A waveguide of width 4 with four bulges

x | 0 | 2 | 5 | 8 | 10 | 13 | 17 | 23 | 24 | 28 | 29
ceiling | 4 | 7 | 6 | 4 | 6 | 4 | 6 | 3 | 6 | 7 | 4
floor | 0 | 0 | 0 | 0 | 0 | 0 | 0 | 0 | 0 | 0 | 0

Two hard walls run straight between these heights, and level beyond them. Bound the eigenvalues λₙ of −∇² below the continuum.

Bounds are rounded outwards (lower ones down, upper ones up), and all levels with the potential V are rounded down. Gaps and percentages come from the printed numbers.

The continuum's edge is π²/16 = 0.6168503. A cross-section of width w costs at least V = π²/w², so the lowest level of −f″ + Vf is a lower bound. Trial states f(x) times the local transverse ground state instead see W = V + (π²(a² + ab + b²)/3 + (a − b)²/4)/w², where a and b are the floor's and ceiling's slopes. So every level of −f″ + Wf is an upper bound (Born–Huang).

x | w | a, b | Ww²
0 to 2 | 4 to 7 | 0, 3/2 | 7π²/4 + 9/16 = 17.83
2 to 5 | 7 to 6 | 0, −1/3 | 28π²/27 + 1/36 = 10.26
5 to 8 | 6 to 4 | 0, −2/3 | 31π²/27 + 1/9 = 11.44
8 to 10 | 4 to 6 | 0, 1 | 4π²/3 + 1/4 = 13.41
10 to 13 | 6 to 4 | 0, −2/3 | 31π²/27 + 1/9 = 11.44
13 to 17 | 4 to 6 | 0, 1/2 | 13π²/12 + 1/16 = 10.75
17 to 23 | 6 to 3 | 0, −1/2 | 13π²/12 + 1/16 = 10.75
23 to 24 | 3 to 6 | 0, 3 | 4π² + 9/4 = 41.73
24 to 28 | 6 to 7 | 0, 1/4 | 49π²/48 + 1/64 = 10.09
28 to 29 | 7 to 4 | 0, −3 | 4π² + 9/4 = 41.73

At the energy edge − κ², the solution that decays on the left starts with f′/f = κ. By Sturm, a level lies lower exactly if f has a node or ends with f′/f < −κ. In unit steps, integrate with each step's least V at κ = 0.55, and with its largest W at κ = 0.39. The integration carries unrounded values.

to x | w there | least V | f′/f | largest W | f′/f
1 | 11/2 | 0.326 | 0.363 | 1.115 | 0.702
2 | 7 | 0.201 | 0.178 | 0.590 | 0.491
3 | 20/3 | 0.201 | 0.051 | 0.231 | 0.154
4 | 19/3 | 0.222 | −0.042 | 0.256 | −0.060
5 | 6 | 0.246 | −0.116 | 0.285 | −0.269
6 | 16/3 | 0.274 | −0.178 | 0.402 | −0.458
7 | 14/3 | 0.347 | −0.177 | 0.525 | −0.724
8 | 4 | 0.453 | −0.054 | 0.715 | −1.491
9 | 5 | 0.395 | 0.026 | 0.838 | node
10 | 6 | 0.274 | −0.014 | 0.536 | –
11 | 16/3 | 0.274 | −0.056 | 0.402 | –
12 | 14/3 | 0.347 | −0.025 | 0.525 | –
13 | 4 | 0.453 | 0.111 | 0.715 | –
14 | 9/2 | 0.487 | 0.248 | 0.672 | –
15 | 5 | 0.395 | 0.263 | 0.531 | –
16 | 11/2 | 0.326 | 0.218 | 0.430 | –
17 | 6 | 0.274 | 0.145 | 0.356 | –
18 | 11/2 | 0.274 | 0.091 | 0.356 | –
19 | 5 | 0.326 | 0.094 | 0.430 | –
20 | 9/2 | 0.395 | 0.158 | 0.531 | –
21 | 4 | 0.487 | 0.280 | 0.672 | –
22 | 7/2 | 0.617 | 0.442 | 0.878 | –
23 | 3 | 0.806 | 0.627 | 1.195 | –
24 | 6 | 0.274 | 0.358 | 4.636 | –
25 | 25/4 | 0.253 | 0.216 | 0.280 | –
26 | 13/2 | 0.234 | 0.109 | 0.258 | –
27 | 27/4 | 0.217 | 0.007 | 0.239 | –
28 | 7 | 0.201 | −0.109 | 0.221 | –
29 | 4 | 0.201 | −0.256 | 2.608 | –

The first ends above −0.55 with no node, so no level is below 0.3143. The second has a node, so λ₁ ≤ 0.4648. These and finer steps give these levels, where with V only the first is a bound:

step | levels with V | with W
1 | 0.3199, 0.3422, 0.3900, 0.4608, 0.5922 | 0.4563, 0.5151, 0.60867
1/4 | 0.3431, 0.3683, 0.4179, 0.4955 | 0.4202, 0.4786, 0.5307, 0.60840
1/32 | 0.3506, 0.3778, 0.4268, 0.5071 | 0.4110, 0.4689, 0.5141, 0.5929

Cutting off a lead 1.5 widths down with a Robin wall of coefficient κ leaves a tail that costs at least its threshold minus κ². So λₙ is at least the smaller of that and the cut region's n-th level, which finite elements bound by Lehmann–Goerisch. The same functions, with tails that decay at the rate κ, give upper bounds. Binding is the edge minus the upper bound.

n | κ | lower | upper | binding/edge | gap/binding
1 | 0.4775 | 0.388781 | 0.388786 | 37.0% | 0.0022%
2 | 0.4074 | 0.450756 | 0.450775 | 26.9% | 0.011%
3 | 0.3964 | 0.459606 | 0.459647 | 25.5% | 0.026%
4 | 0.259 | 0.549725 | 0.549730 | 10.9% | 0.0074%

Neumann cuts at x = 0 and 29 leave level 5 at or above 0.6876, so exactly four levels lie below the edge. Of the binding energies of the first four, in steps of 1/32, V gives 117%, 144%, 121% and 164%, and W gives 90%, 89%, 65% and 36%.